The Neumann gap of a polyomino of 21 squares

· · · · A B ·
C D E F G H I
· · J K L M ·
N O P Q R · ·
S T · · · · ·
· U · · · · ·

With ∂ψ/∂n = 0 on the boundary of these 21 unit squares, the continuum −∇² has λ₁ = 0. Bound λ₂. Refine the bounds with high-order elements.

Bounds are rounded outwards (lower ones down, upper ones up). Widths come from the printed bounds.

Let m be the mean of ψ on a square. Over adjacent pairs, Σ(m − m′)² ≤ ∫|∇ψ|², and the variance within the squares is at most ∫|∇ψ|²/π². Adding the variances between and within them gives 1/λ₂ ≤ 1/a + 1/π², where a is the gap of the squares' graph Laplacian.

Dropping BH, EJ, GL, HM, PQ, QR and ST leaves a tree. Join every pair of squares by its path. By Cauchy–Schwarz, 21/a is at most the largest total length of the paths through one link.

link | smaller side | sizes | each side's summed distances to it | total length
FK | ABCDEFGHI | 9, 12 | 17, 30 | 9×12 + 12×17 + 9×30 = 582
JK | JNOPSTU | 7, 14 | 17, 32 | 7×14 + 14×17 + 7×32 = 560
JP | NOPSTU | 6, 15 | 11, 46 | 6×15 + 15×11 + 6×46 = 531
OP | NOSTU | 5, 16 | 6, 61 | 5×16 + 16×6 + 5×61 = 481
FG | ABGHI | 5, 16 | 6, 48 | 5×16 + 16×6 + 5×48 = 416
EF | CDE | 3, 18 | 3, 53 | 3×18 + 18×3 + 3×53 = 267
KL | LMR | 3, 18 | 2, 51 | 3×18 + 18×2 + 3×51 = 243
NO | NS | 2, 19 | 1, 80 | 2×19 + 19×1 + 2×80 = 217
OT | TU | 2, 19 | 1, 80 | 2×19 + 19×1 + 2×80 = 217
DE | CD | 2, 19 | 1, 71 | 2×19 + 19×1 + 2×71 = 199
AG | AB | 2, 19 | 1, 67 | 2×19 + 19×1 + 2×67 = 191
GH | HI | 2, 19 | 1, 67 | 2×19 + 19×1 + 2×67 = 191
NS | S | 1, 20 | 0, 99 | 20 + 99 = 119
TU | U | 1, 20 | 0, 99 | 20 + 99 = 119
CD | C | 1, 20 | 0, 90 | 20 + 90 = 110
AB | B | 1, 20 | 0, 86 | 20 + 86 = 106
HI | I | 1, 20 | 0, 86 | 20 + 86 = 106
LM | M | 1, 20 | 0, 70 | 20 + 70 = 90
LR | R | 1, 20 | 0, 70 | 20 + 70 = 90
KQ | Q | 1, 20 | 0, 55 | 20 + 55 = 75

So a ≥ 7/194 and λ₂ ≥ 0.0359. The full Laplacian has the diagonal (2, 2, 1, 2, 3, 3, 4, 4, 1, 3, 4, 4, 2, 2, 3, 3, 3, 2, 2, 3, 1). With 0.111 taken off it, the pivots are 1.89, 1.36, 0.889, 0.764, 1.58, 2.26, 2.71, 2.44, 0.479, 2.03, 2.44, 2.55, 0.176, 1.89, 2.36, 0.846, −5.19, 5.89, 1.23, 1.13, 0.00057. Only Q's is negative, so a > 0.111 and λ₂ ≥ 0.109. From above, try a bilinear ψ with these corner values:

  ·   ·   ·   · −12 −12 −13   ·
 −5  −4  −4  −5  −9 −12 −13 −13
 −5  −5  −3  −3  −7 −10 −12 −13
 21  18   7   0  −5  −8 −11   ·
 22  20  14   2  −4  −6   ·   ·
 22  22  22   ·   ·   ·   ·   ·
  ·  24  24   ·   ·   ·   ·   ·

Summed from A to U, ∫|∇ψ|² = (36 + 6 + 4 + 10 + 16 + 120 + 78 + 28 + 4 + 376 + 160 + 78 + 52 + 52 + 580 + 688 + 196 + 52 + 16 + 240 + 24)/6 = 1408/3, ∫ψ² = (4572 + 5628 + 814 + 580 + 514 + 1356 + 3288 + 4984 + 5854 + 178 + 586 + 2064 + 3808 + 14788 + 8116 + 1528 + 208 + 1216 + 16648 + 13800 + 19056)/36 = 54793/18 and ∫ψ = −1/4. Without its mean, ψ gives λ₂ ≤ 0.155. On triangles of diameter h, Crouzeix–Raviart elements with Liu's correction, and conforming linear ones, give these lower and upper bounds:

h | edges | lower | upper | width/upper | time
1 | 141 | 0.122 | 0.157 | 22% | 8 ms
1/2 | 534 | 0.131 | 0.145 | 9.7% | 20 ms
1/4 | 2076 | 0.1355 | 0.1408 | 3.8% | 30 ms
1/8 | 8184 | 0.1370 | 0.1391 | 1.5% | 0.2 s (also bounding λ₃ to λ₆)

The finest mesh also proves λ₃ ≥ ρ = 0.266. For a normalized trial state u of energy Λ < ρ and a field σ with div σ = −Λu and σ·n = 0 on the walls, let η² = ∫|σ − ∇u|². Lehmann–Goerisch gives 1/λ₂ ≤ 1/Λ + ρη²/(Λ²(ρ − Λ)).

degree | triangles | η² | lower | upper Λ | width/upper | time
2 | 84 | 0.0040 | 0.1328 | 0.1409 | 5.7% | 10 ms
3 | 276, graded | 5.1×10⁻⁵ | 0.13799 | 0.138101 | 0.080% | 30 ms
4 | 468, graded | 1.4×10⁻⁶ | 0.1380622 | 0.1380652 | 0.0022% | 70 ms